Band minimum with Rashba spin–orbit coupling, in an oblique lattice with plane group p2

A spin-½ particle in the infinite plane has H = p² + 0.5 p₁σy − 0.5 p₂σx + V, where p₁ and p₂ are the components of −i∇ along ∇x and across it (on the side of ∇y), and

V = −0.2 C₁ − 0.2 C₂
C₁ = cos x
C₂ = cos(x − y)

The coordinates are the phases bᵢ·r of the cell's reciprocal basis, so ∇² = ∂x² + 0.5∂x∂y + 1.5∂y², with energies in units of ħ²b₁²/2m. Reciprocal vectors G = (h, j) have integer entries, and |G|² = h² + 0.5hj + 1.5j². Bound its least energy E₁ over all Bloch vectors. Γ is the point k = 0.

Bounds are rounded outwards (lower ones down, upper ones up), and squared distances are rounded up. Percentages come from the printed numbers.

Term by term, V ≥ v = −(0.2×1 + 0.2×1) = −0.4. First bound E₀, the least energy of p² + V, whose eigenfunction is positive and so fully symmetric.

function | t = p² | mean square
f₁ = 1 | 0 | 1
f₂ = cos x | 1 | 1/2
f₃ = cos y | 1.5 | 1/2
f₄ = cos(x − y) | 2 | 1/2
f₅ = cos 2x | 4 | 1/2
f₆ = cos(2x − y) | 4.5 | 1/2

C₁f₁ = f₂
C₂f₁ = f₄
Vf₁ = −0.2 f₂ − 0.2 f₄
C₁f₂ = (1/2) f₁ + (1/2) f₅
C₂f₂ = (1/2) f₃ + (1/2) f₆
Vf₂ = −0.1 f₁ − 0.1 f₃ − 0.1 f₅ − 0.1 f₆

Orthogonal to f₁ and f₂, p² + V ≥ t + v ≥ 1.5 − 0.4 = 1.1. So E = −0.032 is a lower bound if the Schur complement of p² + V − E on f₁ and f₂ is nonnegative. Each other function lowers that by at most the product of its couplings over t + v − E, which leaves [[a, b], [b, c]], with
a = 0.032 − 0.02/1.632 ≥ 0.0197
c = 0.516 − 0.005/1.132 − 0.005/3.632 − 0.005/4.132 ≥ 0.5089
b = −0.1
As a > 0 and ac ≥ b², E₀ ≥ −0.032. From above, f₁ + u f₂ has energy (−0.2 u + 0.5 u²)/(1 + 0.5 u²), and u = 0.2 gives E₀ ≤ −0.019. More functions give −0.02972 ≤ E₀ ≤ −0.02971.

Without V the least energy is min [p² − 0.5 |p|] = −0.0625, so E₁ ≥ −0.4625. Multiplying the minimizing spinor plane wave by that eigenfunction gives E₁ ≤ E₀ − 0.0625 ≤ −0.0922. Completing squares, H = (p₁ + 0.25σy)² + (p₂ − 0.25σx)² − 0.125 + V. A gauge field, even a matrix one, can't bring the kinetic energy below that of the spinor's modulus, so this diamagnetic inequality gives E₁ ≥ E₀ − 0.125 ≥ −0.1548. Or give a share s of p² to the spin terms and the rest to V, and add the two parts' least energies. These rows include the best of s = 0.1, 0.2, …, 0.9:

s | spin part ≥ | lattice part ≥ | E₁ ≥
0.4 | −0.1563 | −0.0488 | −0.2051
0.6 | −0.1042 | −0.0710 | −0.1752
0.8 | −0.0782 | −0.1249 | −0.2031

V's symmetries, with the spin turned to match, and time reversal leave 1/2 of the zone, a polygon with corners (3/23, −12/23), (−3/23, 12/23), (14/23, −10/23), (9/23, 10/23) and (9/23, −13/23). Keep 78 spinor waves, and use H ≥ p² − 0.5 |p| − 0.4 on the rest, with |p| ≥ |G| − max |k|, in a Schur complement at energy 0.6, to get a lower matrix. Cut the domain into cells, and let μ be the lower matrix's least eigenvalue at k, which is at most the lowest band there. For any point c, μ − |k − c|² is concave in k, so its least value at the corners bounds the whole cell. With rounded entries, eight triangles give E₁ ≥ −0.1407:

corners | μ there | c | squared distance to c | least difference
(0, 0), (−3/23, 12/23), (9/23, 10/23) | −0.0373, 0.0371, 0.0624 | (0.11, 0.21) | 0.0898, 0.1662, 0.1866 | −0.1291
(3/23, −12/23), (0, 0), (6/23, −1/23) | 0.0371, −0.0373, −0.0935 | (0.22, −0.2) | 0.1778, 0.0864, 0.0417 | −0.1407
(3/23, −12/23), (14/23, −10/23), (9/46, −13/46) | 0.0371, 0.0624, −0.0850 | (0.23, −0.29) | 0.1021, 0.1475, 0.0012 | −0.0862
(3/23, −12/23), (14/23, −10/23), (9/23, −13/23) | 0.0371, 0.0624, 0.0624 | (0.35, −0.48) | 0.0555, 0.0759, 0.0109 | −0.0184
(9/46, −13/46), (14/23, −10/23), (6/23, −1/23) | −0.0850, 0.0624, −0.0935 | (0.27, −0.17) | 0.0288, 0.1751, 0.0236 | −0.1171
(6/23, −1/23), (0, 0), (9/23, 10/23) | −0.0935, −0.0373, 0.0624 | (0.24, 0.12) | 0.0389, 0.0936, 0.1954 | −0.1330
(6/23, −1/23), (1/2, 0), (9/23, 10/23) | −0.0935, −0.0376, 0.0624 | (0.3, 0.1) | 0.0353, 0.0450, 0.1918 | −0.1294
(6/23, −1/23), (14/23, −10/23), (1/2, 0) | −0.0935, 0.0624, −0.0376 | (0.34, −0.13) | 0.0141, 0.1706, 0.0614 | −0.1082

Ritz's value at about (0.033, 0.197), found by the bisection below, gives E₁ ≤ −0.097497. The slack is the distance to the best upper bound, as a share of E₀ − E₁ ≈ 0.0678. Now bisect the worst cell repeatedly, each half keeping its parent's bound if that is better. Here the corner values and distances aren't rounded.

method | E₁ ≥ | slack | time
diamagnetic | −0.1548 | 85% | –
sharing, s = 0.6 | −0.1752 | 115% | –
three triangles | −0.3652 | 395% | 19 ms
eight triangles | −0.1369 | 58% | 72 ms
30 triangles | −0.1050 | 11% | 0.2 s
120 triangles | −0.097559 | 0.091% | 0.9 s
500 triangles | −0.097498 | 0.0015% | 3.9 s

So −0.097498 ≤ E₁ ≤ −0.097497. At Γ the band is at least −0.0373, so the minimum isn't there. The spin terms gain between 1.08 and 1.09 times what they do without V. At other couplings:

spin–orbit terms times | E₀ − E₁ | without V | a near-best k
0.5 | [0.0169, 0.0170] | 0.0156 | (−0.01, 0.10)
1 | [0.0677, 0.0678] | 0.0625 | (0.03, 0.20)
1.5 | [0.1554, 0.1555] | 0.1406 | (0.24, 0.23)